Five strictly correlated electrons in a row of three model atoms

On a continuous line, the density ρ is a sum of normalized peaks, with weights 3 for exp(−2|x|), 1 for exp(−2|x − 6|) and 1 for exp(−1.5|x − 11|). Pairs at distance d repel with w = 1/(d + 1). V is the least mean repulsion of any plan, a joint distribution of the five positions with density ρ.

Bounds on the repulsion are rounded outwards (lower ones down, upper ones up), but the terms of a sum to the nearest. Gaps come from the printed numbers.

Let N(x) be the mean number to the left of x. For falling, convex w, Seidl's plan is optimal (Colombo, De Pascale and Di Marino): draw t uniformly from (0, 1), and put the electrons where N(x) = t, t + 1, t + 2, t + 3 and t + 4. It keeps the count in every interval as steady as whole numbers allow. Here the electrons' territories meet at x = −0.20, 0.20, 3.27 and 8.14.

To bound its energy, cut t into K equal slices. Since w is convex, a pair's mean repulsion in a slice is at least w at its mean distance (Jensen), and at most the chord of w there, drawn across all distances that the positions' ranges allow (w at the least, if they are unbounded). For K = 5, with the chords from unrounded positions:
t | ranges of the positions | mean positions | repulsion ≥ | ≤
0 to 0.2 | −∞ to −1.01, −0.20 to −0.11, 0.20 to 0.31, 3.27 to 5.54, 8.14 to 10.39 | −1.507, −0.156, 0.256, 5.052, 9.762 | 0.4254 + 0.3619 + 0.1323 + 0.0815 + 0.7082 + 0.1611 + 0.0916 + 0.1725 + 0.0952 + 0.1751 ≥ 2.404 | 2.747
0.2 to 0.4 | −1.01 to −0.66, −0.11 to −0.03, 0.31 to 0.46, 5.54 to 5.89, 10.39 to 10.85 | −0.814, −0.072, 0.383, 5.735, 10.647 | 0.5741 + 0.4552 + 0.1325 + 0.0803 + 0.6873 + 0.1469 + 0.0853 + 0.1574 + 0.0888 + 0.1691 ≥ 2.576 | 2.597
0.4 to 0.6 | −0.66 to −0.46, −0.03 to 0.03, 0.46 to 0.66, 5.89 to 6.11, 10.85 to 11.15 | −0.553, 0.000, 0.553, 6.000, 11.000 | 0.6439 + 0.4748 + 0.1324 + 0.0797 + 0.6439 + 0.1429 + 0.0833 + 0.1551 + 0.0874 + 0.1667 ≥ 2.610 | 2.626
0.6 to 0.8 | −0.46 to −0.31, 0.03 to 0.11, 0.66 to 1.01, 6.11 to 6.46, 11.15 to 11.61 | −0.383, 0.072, 0.814, 6.264, 11.353 | 0.6873 + 0.4552 + 0.1308 + 0.0785 + 0.5741 + 0.1390 + 0.0814 + 0.1550 + 0.0867 + 0.1642 ≥ 2.552 | 2.572
0.8 to 1 | −0.31 to −0.20, 0.11 to 0.20, 1.01 to 3.27, 6.46 to 8.14, 11.61 to ∞ | −0.256, 0.156, 1.497, 6.920, 12.278 | 0.7082 + 0.3632 + 0.1223 + 0.0739 + 0.4272 + 0.1288 + 0.0762 + 0.1557 + 0.0849 + 0.1573 ≥ 2.297 | 2.510

Averaging over the slices, with the last upper bound standing for V in gap/V:
K | V ≥ | V ≤ | gap/V | time
1 | 2.43 | 4.75 | 93% | 0.02 s
2 | 2.46 | 2.96 | 20% | 0.02 s
5 | 2.4878 | 2.6104 | 4.9% | 0.04 s
20 | 2.4967 | 2.5127 | 0.64% | 0.1 s
100 | 2.49807 | 2.49966 | 0.064% | 0.7 s
500 | 2.498205 | 2.498389 | 0.0074% | 4 s

The dual certificate is the Kantorovich potential u, whose slope at x is the leftward force from the other electrons when one is at x. With u(−∞) = 0, uncertified and from unrounded positions:
x | ρ | N(x) | the others | u′ | u
−2 | 0.055 | 0.027 | −0.2, 0.2, 4.6, 9.1 | 0.25 | 0.91
−1 | 0.41 | 0.203 | −0.1, 0.3, 5.5, 10.4 | 0.49 | 1.26
0 | 3.0 | 1.500 | −0.5, 0.5, 6.0, 11.0 | 0.03 | 1.81
1 | 0.41 | 2.797 | −0.3, 0.1, 6.4, 11.6 | −0.43 | 1.32
2 | 0.055 | 2.973 | −0.2, 0.2, 7.4, 12.9 | −0.19 | 1.02
3 | 0.0099 | 2.998 | −0.2, 0.2, 8.0, 14.5 | −0.09 | 0.89
4 | 0.019 | 3.009 | −2.6, −0.2, 0.2, 8.5 | −0.07 | 0.81
5 | 0.14 | 3.068 | −1.5, −0.2, 0.2, 9.7 | −0.04 | 0.76
6 | 1.0 | 3.500 | −0.5, 0.0, 0.5, 11.0 | −0.03 | 0.72
7 | 0.14 | 3.934 | −0.2, 0.2, 1.6, 12.3 | −0.03 | 0.69
8 | 0.027 | 3.996 | −0.2, 0.2, 2.9, 14.3 | −0.03 | 0.66
9 | 0.040 | 4.024 | −2.1, −0.2, 0.2, 4.5 | −0.06 | 0.60
10 | 0.17 | 4.111 | −1.3, −0.1, 0.3, 5.2 | −0.05 | 0.54
11 | 0.75 | 4.500 | −0.5, 0.0, 0.5, 6.0 | −0.05 | 0.49
12 | 0.17 | 4.888 | −0.3, 0.1, 1.3, 6.7 | −0.04 | 0.44
13 | 0.037 | 4.975 | −0.2, 0.2, 2.0, 7.5 | −0.04 | 0.40

Moving the peaks, with their shapes fixed (K = 200):
centres | V ≥ | V ≤
0, 3, 5.5 | 3.17257 | 3.17327
0, 4.5, 8.25 | 2.73942 | 2.74004
0, 9, 16.5 | 2.23796 | 2.23872
0, 12, 22 | 2.09984 | 2.10070